Driven two-photon Jaynes–Cummings model with a Stark term and a Kerr term: which of two sectors lies lower

A doublet (σz = ±1, σ₊ = σ₋† = |↑⟩⟨↓|) couples to an untruncated oscillator a. In units of a's quantum,
H = a†a + 1.5σz + 0.5σz a†a + 0.05a†²a² + 0.3(a²σ₊ + a†²σ₋) + (σ₊ + σ₋).
E₁ is the lowest energy among the states that H connects to |0,↓⟩ (no quanta), and E₂ the same for |1,↓⟩. Enclose E₂ − E₁.

Bounds are rounded outwards (lower ones down, upper ones up), and pivots are rounded down. Gaps come from the printed numbers.

First sector. a²σ₊ annihilates |0,↓⟩, and σ₊ and a†²σ₋ alternately generate |0,↓⟩, |0,↑⟩, |2,↓⟩, |2,↑⟩, |4,↓⟩, …. In this chain d(n) = ⟨n|H|n⟩ and β(n) = ⟨n−1|H|n⟩², counting sites from 0.
|2j,↓⟩: d(2j) = 2j − 1.5 − 0.5(2j) + 0.05(2j)(2j−1) = 0.2j² + 0.9j − 1.5, β(2j) = 0.09(2j)(2j−1).
|2j,↑⟩: d(2j+1) = 2j + 1.5 + 0.5(2j) + 0.05(2j)(2j−1) = 0.2j² + 2.9j + 1.5, β(2j+1) = 1.
Thus d = −1.5, 1.5, −0.4, 4.6, 1.1, 8.1, 3, 12, … and β = 0, 1, 0.18, 1, 1.08, 1, 2.7, 1, ….

Second sector. a²σ₊ annihilates |1,↓⟩, and σ₊ and a†²σ₋ alternately generate |1,↓⟩, |1,↑⟩, |3,↓⟩, |3,↑⟩, |5,↓⟩, ….
|2j+1,↓⟩: d(2j) = (2j+1) − 1.5 − 0.5(2j+1) + 0.05(2j+1)(2j) = 0.2j² + 1.1j − 1, β(2j) = 0.09(2j+1)(2j).
|2j+1,↑⟩: d(2j+1) = (2j+1) + 1.5 + 0.5(2j+1) + 0.05(2j+1)(2j) = 0.2j² + 3.1j + 3, β(2j+1) = 1.
Thus d = −1, 3, 0.3, 6.3, 2, 10, 4.1, 14.1, … and β = 0, 1, 0.54, 1, 1.8, 1, 3.78, 1, ….

In the first sector, ψ = (50, −16, 5, −1) has Σψ² = 2782 and Σdψ² = −3750 + 384 − 10 + 4.6 = −3371.4, and the links subtract 2(800√1 + 80√0.18 + 5√1) ≥ 1677.8, so ⟨H⟩ ≤ (−3371.4 − 1677.8)/2782 ≤ −1.814. For any weight q > 0, a link can lower the energy by at most qψ(n)² + (β/q)ψ(n−1)², by a completed square. So H ≥ diag R, with R(n) = d(n) − q(n) − β(n+1)/q(n+1) and q(0) = 0. In the second sector, q(2j) = 0.4(2j+1) and q(2j+1) = 6.25 give, for n ≥ 1,
R(2j) = 0.2j² + 1.1j − 1 − 0.4(2j+1) − 0.16 = 0.2j² + 0.3j − 1.56,
R(2j+1) = 0.2j² + 3.1j + 3 − 6.25 − 0.225(2j+2) = 0.2j² + 2.65j − 3.7.
Beyond site 3, R(n) ≥ R(4) = −0.16 ≥ x = −1.26, so there the pivots of H − x, eliminated inwards by p(n) = d(n) − x − β(n+1)/p(n+1), are at least q(n). From q(4) = 2, rounding down:
p(3): 7.56 − 1.8/2 → 6.66
p(2): 1.56 − 1/6.66 → 1.409
p(1): 4.26 − 0.54/1.409 → 3.876
p(0): 0.26 − 1/3.876 → 0.002
All are positive, so E₂ ≥ −1.26 > −1.814 ≥ E₁.

Conversely, for E₂, ψ = (50, −13, 7, −1) has Σψ² = 2719 and Σdψ² = −2500 + 507 + 14.7 + 6.3 = −1972, and the links subtract 2(650√1 + 91√0.54 + 7√1) ≥ 1447.7, so ⟨H⟩ ≤ (−1972 − 1447.7)/2719 ≤ −1.257. For E₁, q(2j) = 0.6(2j) and q(2j+1) = 5 give
R(2j) = 0.2j² + 0.9j − 1.5 − 0.6(2j) − 0.2 = 0.2j² − 0.3j − 1.7,
R(2j+1) = 0.2j² + 2.9j + 1.5 − 5 − 0.15(2j+1) = 0.2j² + 2.6j − 3.65.
Beyond site 3, R(n) ≥ R(4) = −1.5 ≥ x = −1.817, and from q(4) = 2.4:
p(3): 6.417 − 1.08/2.4 → 5.967
p(2): 1.417 − 1/5.967 → 1.249
p(1): 3.317 − 0.18/1.249 → 3.172
p(0): 0.317 − 1/3.172 → 0.001
Hence 0.554 ≤ E₂ − E₁ ≤ −1.257 + 1.817 = 0.56.

With more digits, and the two gaps' sum relative to the splitting of about 0.557:
last site kept | E₁ | E₂ | both gaps/splitting | decided | time
1 | [−1.816, −1.802] | [−1.263, −1.236] | 0.074 | yes | 5 ms
2 | [−1.8157, −1.8138] | [−1.2583, −1.2558] | 0.0079 | yes | 6 ms
3 | [−1.81535, −1.81522] | [−1.25810, −1.25779] | 7.9e-4 | yes | 6 ms
4 | [−1.8153344, −1.8153266] | [−1.2579806, −1.2579708] | 3.2e-5 | yes | 4 ms
So 0.557346 ≤ E₂ − E₁ ≤ 0.557364 from the last row, against 0.5 without the coupling. The last row's upper states have ⟨a†a⟩ ≈ 0.0213 and ⟨σz⟩ ≈ −0.820, against ⟨a†a⟩ ≈ 1.03 and ⟨σz⟩ ≈ −0.877 (uncertified).

With the couplings scaled by λ:
λ | E₂ − E₁
0.25 | [0.505, 0.506]
0.5 | [0.519, 0.520]
0.75 | [0.538, 0.539]
1 | [0.557, 0.558]
1.25 | [0.571, 0.572]
1.5 | [0.575, 0.576]
2 | [0.549, 0.550]